Cutting a benzenoid C₃₄H₂₀ cation of eight rings into fragments: lower bounds in the Hubbard model

The neutral parent is C₃₄H₂₀, with the SMILES c1ccc2c(c1)ccc1cc3cc4cc5cc6ccc7ccccc7c6cc5cc4cc3cc12. Its 34 carbons, numbered in that order, have one π orbital each, and the 41 bonds are 1–2–3–4–5–6, 7–8–…–34, 1–6, 4–34, 5–7, 9–34, 11–32, 13–30, 15–28, 17–26 and 20–25. The Hamiltonian is H = −t Σ hᵢⱼ + U Σ nᵢ↑nᵢ↓, where hᵢⱼ = Σσ (c†ᵢσ cⱼσ + h.c.) hops along a bond. Here t = 1 and U = 12, so energies are in units of t.

We bound E₀, the lowest energy of this finite lattice model with 33 π electrons, using interacting pieces of at most six atoms.

Bounds are rounded outwards (lower ones down, upper ones up). Gaps and percentages come from the printed numbers.

From above, the best determinant found gives −7.883 and a matrix-product state of bond dimension 300 gives E₀ ≤ −10.803, with a hopping energy of −18.8. For a lower bound, put xᵢ = nᵢ − 1 and qᵢ = xᵢ²/2. Since Σxᵢ = −1, the on-site terms equal 12Σqᵢ − 6, and any multiple μ(Σxᵢ + 1) can be subtracted. If H is cut into pieces, E₀ is at least the sum of their lowest eigenvalues, each taken over all electron numbers N and spins S (Anderson's bound).

Start with the stars (an atom and its neighbours). Each term is shared equally among those of the 34 pieces that contain it. Here μ = −4.2, which leaves a constant of −1.8. Like pieces share a row.

piece | how many | N, S | energy ≥
−0.5(h₁₂ + h₂₃) + 4(q₁ + q₂ + q₃) + 1.4(x₁ + x₂ + x₃) | 4 | 3, 1/2 | −0.354
−0.5(h₁₆ + h₅₆) + 4(q₁ + q₆) + 3q₅ + 1.4(x₁ + x₆) + 1.05x₅ | 8 | 3, 1/2 | −0.380
−0.5(h₃₄ + h₄₅ + h₄,₃₄) + 4q₃ + 3(q₄ + q₅ + q₃₄) + 1.4x₃ + 1.05(x₄ + x₅ + x₃₄) | 4 | 3, 1/2 | −0.625
−0.5(h₄₅ + h₅₆ + h₅₇) + 3(q₄ + q₅) + 4(q₆ + q₇) + 1.05(x₄ + x₅) + 1.4(x₆ + x₇) | 10 | 3, 1/2 | −0.586
−0.5(h₉,₁₀ + h₁₀,₁₁) + 3(q₉ + q₁₁) + 4q₁₀ + 1.05(x₉ + x₁₁) + 1.4x₁₀ | 8 | 3, 1/2 | −0.403

So E₀ ≥ −1.8 − 4×0.354 − 8×0.380 − 4×0.625 − 10×0.586 − 8×0.403 = −17.840. The pieces' ground states disagree: ⟨h₃₄⟩ is 0.59 in {3, 4, 5, 34} but 0.80 in {2, 3, 4} (the symmetry-averaged trial state has 0.43), and ⟨q₉⟩ is 0.027 in {9, 10, 11} but 0.216 in {8, 9, 10, 34} (the trial state has 0.042). Moving a little of a term to the piece where it contributes the higher energy raises the sum.

The next table tunes the shares, then adds a free-electron piece that spans the whole graph (its minimum is −Σ|one-electron levels|), and then lets overlapping pieces trade terms Sᵢ·Sⱼ, xᵢxⱼ and longer hops that cancel in the sum. Each entry has its own tuned μ.

pieces | how many | atoms in each | equal | tuned | free piece | trades | gap/hopping energy | seconds
bonds | 41 | 2 | −30.29 | −30.22 | −29.35 | −29.35 | 99% | 6.8
stars | 34 | 3–4 | −17.51 | −15.04 | −15.04 | −14.95 | 22% | 17
connected triples | 62 | 3 | −19.64 | −17.79 | −17.79 | −17.76 | 37% | 21
hexagons | 8 | 6 | −14.56 | −14.45 | −14.45 | −14.43 | 19% | 30
connected sets of four | 106 | 4 | −18.58 | −14.66 | −14.66 | −14.40 | 19% | 240
bonds with all their neighbours | 41 | 4–6 | −16.39 | −13.79 | −13.79 | −13.56 | 15% | 130

For the bonds with all their neighbours, the three steps remove 47%, 0% and 4% of the equal shares' gap. The connected sets of four end above the hexagons, although the latter have up to six atoms.

Here is a whole certificate on the hexagons, with the shares from the column “tuned” rounded. Here μ = −4.1, which leaves a constant of −1.9. Copies are images under the twofold symmetry of H. A piece's slack is its mean in the symmetry-averaged trial state less its bound.

piece | copies | N, S | energy ≥ | slack
−(h₁₂ + h₁₆ + h₂₃ + h₃₄ + h₅₆) − 0.4h₄₅ + 12(q₁ + q₂ + q₃ + q₆) + 4.9q₄ + 5.9q₅ + 4.1(x₁ + x₂ + x₃ + x₆) + 2.1x₄ + 2x₅ | 2 | 6, 0 | −1.522 | 0.273
−0.6(h₄₅ + h₉,₃₄) − (h₄,₃₄ + h₅₇ + h₇₈ + h₈₉) + 7.1q₄ + 6.1(q₅ + q₉) + 12(q₇ + q₈) + 6.6q₃₄ + 2x₄ + 2.1x₅ + 4.1(x₇ + x₈) + 2.5x₉ + 2.4x₃₄ | 2 | 6, 0 | −1.674 | 0.627
−(h₉,₁₀ + h₁₀,₁₁ + h₃₂,₃₃ + h₃₃,₃₄) − 0.4h₉,₃₄ − 0.5h₁₁,₃₂ + 5.9q₉ + 12(q₁₀ + q₃₃) + 5.7q₁₁ + 5.8q₃₂ + 5.4q₃₄ + 1.6x₉ + 4.1(x₁₀ + x₃₃) + 2.1x₁₁ + 2x₃₂ + 1.7x₃₄ | 2 | 6, 0 | −1.557 | 0.464
−(h₁₁,₁₂ + h₁₂,₁₃ + h₃₀,₃₁ + h₃₁,₃₂) − 0.5(h₁₁,₃₂ + h₁₃,₃₀) + 6.3q₁₁ + 12(q₁₂ + q₃₁) + 6(q₁₃ + q₃₀) + 6.2q₃₂ + 2x₁₁ + 4.1(x₁₂ + x₃₁) + 2.05(x₁₃ + x₃₀) + 2.1x₃₂ | 2 | 6, 0 | −1.531 | 0.467

So E₀ ≥ −1.9 − 2×1.522 − 2×1.674 − 2×1.557 − 2×1.531 = −14.468. The slacks of all copies add up to 3.662, which is this certificate's gap up to rounding, and 34% of that lies in the piece on {4, 5, 7, 8, 9, 34} and its image. The best entry in the table of all the cuts gives −13.56 ≤ E₀ ≤ −10.803.